A ground-state bootstrap for a spin-½ chain with XX and XZ terms

Each site n ∈ ℤ has a spin ½, with Pauli matrices Xₙ, Yₙ, Zₙ, and

H = Σₙ [XₙXₙ₊₁ − XₙZₙ₊₁].

Without a trial state, bound ⟨XₙXₙ₊₁⟩ and the energy per site, e, in every translation-invariant ground state.

Bounds are rounded outwards (lower ones down, upper ones up). Widths and percentages come from the printed bounds.

A ground state is stationary and no local operator A can lower its energy, so ⟨[H, A]⟩ = 0 and ⟨A†[H, A]⟩ ≥ 0. Here

[H, Xₙ] = 2i(−Xₙ₋₁Yₙ),
[H, Yₙ] = 2i(Xₙ₋₁Xₙ + Xₙ₋₁Zₙ + ZₙXₙ₊₁ − ZₙZₙ₊₁),
[H, Zₙ] = 2i(−Xₙ₋₁Yₙ − YₙXₙ₊₁ + YₙZₙ₊₁).

A semidefinite program over locally translation-invariant density matrices on three spins gives only ⟨XₙXₙ₊₁⟩ ≥ −1. Each line adds one equation, or the real part of one inequality, rescaled and with its strings translated to the origin. It was picked for its gain and brevity, from up to 12 violated ones tried at that step. Its value at the previous optimum and the program's new bound follow. Any last steps that gained almost nothing are left out.
- A = 3X₂ + iX₁Y₂: ⟨X₁X₂ − 6X₁Z₂⟩ ≤ −3 (was −1.00), and now ⟨XₙXₙ₊₁⟩ ≥ −0.865.
- A = Y₁: ⟨X₁X₂ + X₁Z₂ + Z₁X₂ − Z₁Z₂⟩ = 0 (was −0.15), and now ⟨XₙXₙ₊₁⟩ ≥ −0.852.

Starting afresh from ⟨XₙXₙ₊₁⟩ ≤ 1:
- A = Y₁ − 3iZ₁X₂: ⟨10X₁X₂ − X₁Z₂ + 3X₁X₃⟩ ≤ −3 (was 13.00), and now ⟨XₙXₙ₊₁⟩ ≤ 0.015.
- A = Y₁Y₂ + Z₁X₂ + Z₁Z₂: ⟨5X₁X₂ − 3X₁Z₂ − Z₁X₂ + Z₁Z₂ − 4X₁X₃ + 4X₁Z₃⟩ ≤ 0 (was 3.56), and now ⟨XₙXₙ₊₁⟩ ≤ −0.044.
- A = X₁ − Z₁ − iY₁X₂: ⟨3X₁X₂ − 2X₁Z₂ + Z₁X₂ − Z₁Z₂⟩ ≤ −2 (was −0.87), and now ⟨XₙXₙ₊₁⟩ ≤ −0.056.
- A = 3Z₁X₂ + Z₁Z₂: ⟨17X₁X₂ + X₁Z₂ − 3Z₁X₂ + 3Z₁Z₂⟩ ≤ 0 (was 1.21), and now ⟨XₙXₙ₊₁⟩ ≤ −0.100.

Starting afresh from e ≤ 1.225:
- A = 2Y₁ − 2iZ₁X₂ + iZ₁Z₂: ⟨10X₁X₂ − 6X₁Z₂ + Z₁X₂ − Z₁Z₂ + 4X₁X₃ − 2X₁Z₃⟩ ≤ −6 (was 14.21), and now e ≤ −0.277.
- A = Y₁Y₂ + Z₁X₂ + Z₁Z₂: ⟨5X₁X₂ − 3X₁Z₂ − Z₁X₂ + Z₁Z₂ − 4X₁X₃ + 4X₁Z₃⟩ ≤ 0 (was 4.32), and now e ≤ −0.454.
- A = 2X₂ + iX₁Y₂ − iZ₁Y₂: ⟨3X₁X₂ − 7X₁Z₂ − Z₁X₂ + Z₁Z₂⟩ ≤ −4 (was −1.25), and now e ≤ −0.616.

The state may be averaged over complex conjugation and over the Pauli strings that commute with H, which settles many equations. With the remaining ones that fit the window (for single strings A within it), and the inequalities of all A on k adjacent spins, the bounds are as follows. Widths are those of e, relative to the estimate |e| ≈ 1.216 from the trial state below.

spins | k | equations | ⟨XₙXₙ₊₁⟩ | e | width / |e| | time
3 | 2 | 1 | −0.844 to −0.157 | −1.225 to −0.748 | 39% | 0.09 s
4 | 3 | 14 | −0.837 to −0.444 | −1.225 to −0.983 | 20% | 0.3 s
5 | 3 | 40 | −0.8349 to −0.512 | −1.21677 to −1.024 | 16% | 0.7 s
6 | 3 | 200 | −0.8349 to −0.563 | −1.21677 to −1.054 | 13% | 12 s

A matrix-product state of bond dimension 16 has ⟨XₙXₙ₊₁⟩ = −0.8346 and proves e ≤ −1.216. On six spins:

conditions | ⟨XₙXₙ₊₁⟩
equations only | −0.838 to 0.838
equations, k = 1 | −0.838 to 0.254
equations, k = 2 | −0.838 to −0.265
equations, k = 3 | −0.8349 to −0.563
e ≤ −1.216 only | −0.851 to −0.812
equations, k = 3, e ≤ −1.216 | −0.8349 to −0.8306

The interval from commutators, of width 0.2719, is 7.0 times wider than the one from the trial energy, of width 0.039. On six spins positivity alone gives e ≥ −1.21677, and commutators add nothing to these digits. Without a trial state, the best bounds are −0.8349 ≤ ⟨XₙXₙ₊₁⟩ ≤ −0.563 and −1.21677 ≤ e ≤ −1.054. They come from the first table's row for six spins. The programs' certificates are not printed.